Weighted cluster bounds for the infinite-U Hubbard model on a chain with four-rings and five sites per cell at n = 3/10

Spin-½ electrons move on an infinite one-dimensional lattice with sites A, B, C, D and E in each cell, and the operators c are projected so that no site is doubly occupied. Each cell's bonds, with the far end's cell offset in brackets, are of three types:
  α: A–B, A–D, A–E
  β: B–C, C–D, C–E
  γ: A–A(1)
Coordination numbers are 5 for A, 2 for B, D and E, and 3 for C.

  H = −Σ_bonds t T_ij,

with T_ij = Σ_σ (c†_iσ c_jσ + h.c.) and n_i = n_i↑ + n_i↓. Here t = 1. There are n = 3/10 electrons per site, or 3/2 per cell, and e is the ground-state energy per site. How well do clusters of 2 to 10 sites bound e from below?

Bounds are rounded outwards (lower ones down, upper ones up), and levels are rounded down unless marked “about”. Unless stated otherwise, gaps and percentages come from the printed numbers.

Single bonds. Sharing each site's terms equally among its bonds writes H − μ Σ n_i, with μ = −2.5, as a sum of two-site operators h.
  α, 3 per cell (1 = A, 2 = B): h = −T_12 + 0.5 n_1 + 1.25 n_2. With N = 0 to 2 electrons the lowest levels are 0, 0.875 − 0.125√73 ≥ −0.1931 and 1.75.
  β, 3 per cell (1 = B, 2 = C): h = −T_12 + 1.25 n_1 + (5/6) n_2. The levels are 0, 25/24 − (1/24)√601 ≥ 0.0201 and 25/12.
  γ, 1 per cell (1 = A, 2 = A): h = −T_12 + 0.5(n_1 + n_2). The levels are 0, −0.5 and 1.
A cell has ⟨Σ n_i⟩ = 1.5, so e ≥ [3 × (−0.1931) + 3 × (0) − 0.5 − 2.5 × 1.5]/5 ≥ −0.9659.

Upper bounds come from trial states. Uncorrelated sites, filled at random, have energy 0. A Fermi sea with one fixed spin direction on each site (a net spin of 0.15 per site) gives e ≤ −0.5728. Matrix-product states of bond dimension 16, 40 and 100 give e ≤ −0.6663, −0.6682 and −0.6686. A gap is the distance from a lower bound to −0.6686, relative to the energy 0.6686 gained over the uncorrelated sites.

Anderson's clusters. Averaging a ground state over the lattice's symmetries keeps its energy and gives equivalent terms equal means. The equivalent sites are B ~ D ~ E. So if a cluster operator h has the same total coefficient, for each type of term, as one cell of H − μ Σ n_i, then 5e − 1.5μ = ⟨h⟩, which is at least the lowest level λ of h over all sectors of particle number and Sᶻ. Each bound has its own best μ, and a cluster's means refer to a mixture of the lowest states of h with the right density. Several clusters (I, II, …) may share h, and then their λ add. In equal sharing, each of them counts once for every symmetric copy that it has per cell. The table gives the lower bound on e when each total is shared equally, and when the shares are optimized. Sites are named by position, so B1 is site B of cell 1.
row | sites | shape | bonds | largest sector | equal weights | optimized | gap | seconds
(a) | A0 B0 C0; A0 B0 A1 | path; path | 1α 1β; 1α 1γ | 6 | −1.0025 | −0.8849 | 32% | <0.1
(b) | A0 B0 C0 A1 | path | 1α 1β 1γ | 12 | −0.8296 | −0.7988 | 19% | <0.1
(c) | A0 B0 C0 D0 A1 | 4-ring, one dangling site | 2α 2β 1γ | 30 | −0.7634 | −0.7525 | 13% | <0.1
(d) | A0 B0 C0 D0 E0 A1 | three 4-rings, one dangling site | 3α 3β 1γ | 90 | −0.7525 | −0.7418 | 11% | <0.1
(e) | A0 B0 C0 D0 E0 A1 B1 | three 4-rings, two dangling sites | 4α 3β 1γ | 210 | −0.7480 | −0.7339 | 9.8% | 0.1
(f) | A0 A1 B1 C1 D1 E1 A2 | three 4-rings, two dangling sites | 3α 3β 2γ | 210 | −0.7602 | −0.7111 | 6.4% | 0.1
(g) | A0 B0 C0 D0 E0 A1 B1 C1 | three 4-rings, three dangling sites | 4α 4β 1γ | 560 | −0.7394 | −0.7278 | 8.9% | 0.2
(h) | A0 B0 A1 B1 C1 D1 E1 A2 | three 4-rings, three dangling sites | 4α 3β 2γ | 560 | −0.7420 | −0.7082 | 5.9% | 0.3
(i) | A0 B0 C0 D0 E0 A1 B1 C1 D1 | four 4-rings | 5α 5β 1γ | 1680 | −0.7174 | −0.7141 | 6.8% | 0.4
(j) | A0 B0 C0 A1 B1 C1 D1 E1 A2 | three 4-rings, four dangling sites | 4α 4β 2γ | 1680 | −0.7538 | −0.7082 | 5.9% | 0.6
(k) | A0 B0 C0 D0 E0 A1 B1 C1 D1 E1 | six 4-rings | 6α 6β 1γ | 4200 | −0.7054 | −0.7054 | 5.5% | 0.7
With equal weights (f) and (j) each lose to some smaller cluster. At equal size, optimized (j) beats (i) despite having fewer bonds.

Number the sites as listed, from 1. Row (a) has bonds α 12, β 23 in I and α 12, γ 13 in II. Its optimized weights, at μ = −1.95, round to
  h on I = −0.41 T_12 − 3 T_23 − 0.17 n_1 + 3.67 n_2 + 1.95 n_3.
  h on II = −2.59 T_12 − T_13 + 2.12 n_1 + 2.18 n_2.
With 0, 1, 2, … electrons the lowest levels are about 0.00, −0.503, −0.498, 5.45 on I; 0.00, −0.996, −0.54, 4.30 on II. The proved minima give e ≥ [−0.5032 − 0.9961 − 1.95 × 1.5]/5 ≥ −0.8849.

Row (c) has bonds α 12 14, β 23 34, γ 15. Its optimized weights, at μ = −1.59, round to
  h = −3(T_12 + T_14)/2 − 3(T_23 + T_34)/2 − T_15 + 1.2 n_1 + 0.39 n_5 + 4.77(n_2 + n_4)/2 + 1.59 n_3.
The levels are about 0.00, −1.374, −1.379, −0.30, 2.97, 7.95. The proved minimum gives e ≥ [−1.3788 − 1.59 × 1.5]/5 ≥ −0.7528. A separate certificate, not shown, has less rounded coefficients, and its own minimum over all particle numbers gives −0.7525.

Row (d) has bonds α 12 14 15, β 23 34 35, γ 16. Its optimized weights, at μ = −1.76, round to
  h = −3(T_12 + T_14 + T_15)/3 − 3(T_23 + T_34 + T_35)/3 − T_16 + 1.27 n_1 + 0.49 n_6 + 5.28(n_2 + n_4 + n_5)/3 + 1.76 n_3.
The levels are about 0.00, −1.069, −1.069, −0.15, 2.11, 4.64, 8.80. The proved minimum gives e ≥ [−1.0686 − 1.76 × 1.5]/5 ≥ −0.7418.

Row (h) has bonds α 12 34 36 37, β 45 56 57, γ 13 38. In its certificate, at μ = −1.2, h is the sum over rows of the coefficient times the average of the operators.
operators | equal share | mean at equal shares (uncertified) | optimized coefficient, rounded
T_ij on α bonds, total −3:
  T_12 | 1/4 | 0.53 | −0.2
  T_34, T_36, T_37 | 3/4 | 0.54 | −2.8
T_ij on γ bonds, total −1:
  T_13 | 1/2 | 0.41 | −0.59
  T_38 | 1/2 | 0.42 | −0.41
n_i on A, total 1.2:
  n_1 | 1/3 | 0.41 | 0.12
  n_3 | 1/3 | 0.49 | 1.1
  n_8 | 1/3 | 0.11 | −0.02
n_i on B, D and E, total 3.6:
  n_2 | 1/4 | 0.18 | 0.14
  n_4, n_6, n_7 | 3/4 | 0.28 | 3.46
The terms that leave no choice add −3(T_45 + T_56 + T_57)/3 + 1.2 n_5.
The levels are about 0.00, −1.32, −1.741, −1.740, −1.60, −1.18, 0.46, 2.44, 6.00. The proved minimum gives e ≥ [−1.7415 − 1.2 × 1.5]/5 = −0.7083. A separate certificate with less rounded coefficients gives −0.7082. Equal weights let ⟨n_3⟩ exceed ⟨n_8⟩ by 0.38, and the optimum brings both to about 0.39.

Reweighting (h) gains 0.0338, or 46% of its gap at equal weights. By the unrounded bounds of separate runs, reweighting only n_i gives 63% of that gain and only T_ij gives under 1%.

The gap 0.0396 of (h) splits among the terms of H by the difference of their uncertified means:
term | coefficient per site | mean in the bound | in the best trial state | part of the gap
T_ij on α bonds | −0.6 | 0.488 | 0.472 | 0.010
T_ij on β bonds | −0.6 | 0.527 | 0.523 | 0.002
T_ij on γ bonds | −0.2 | 0.497 | 0.358 | 0.028

Result: −0.7054 ≤ e ≤ −0.6686, a gap of 5.5%. The lower bound comes from row (k), by a separate certificate that is not shown. The best mean-field energy found, −0.5728, is too high by 0.0958 to 0.1326.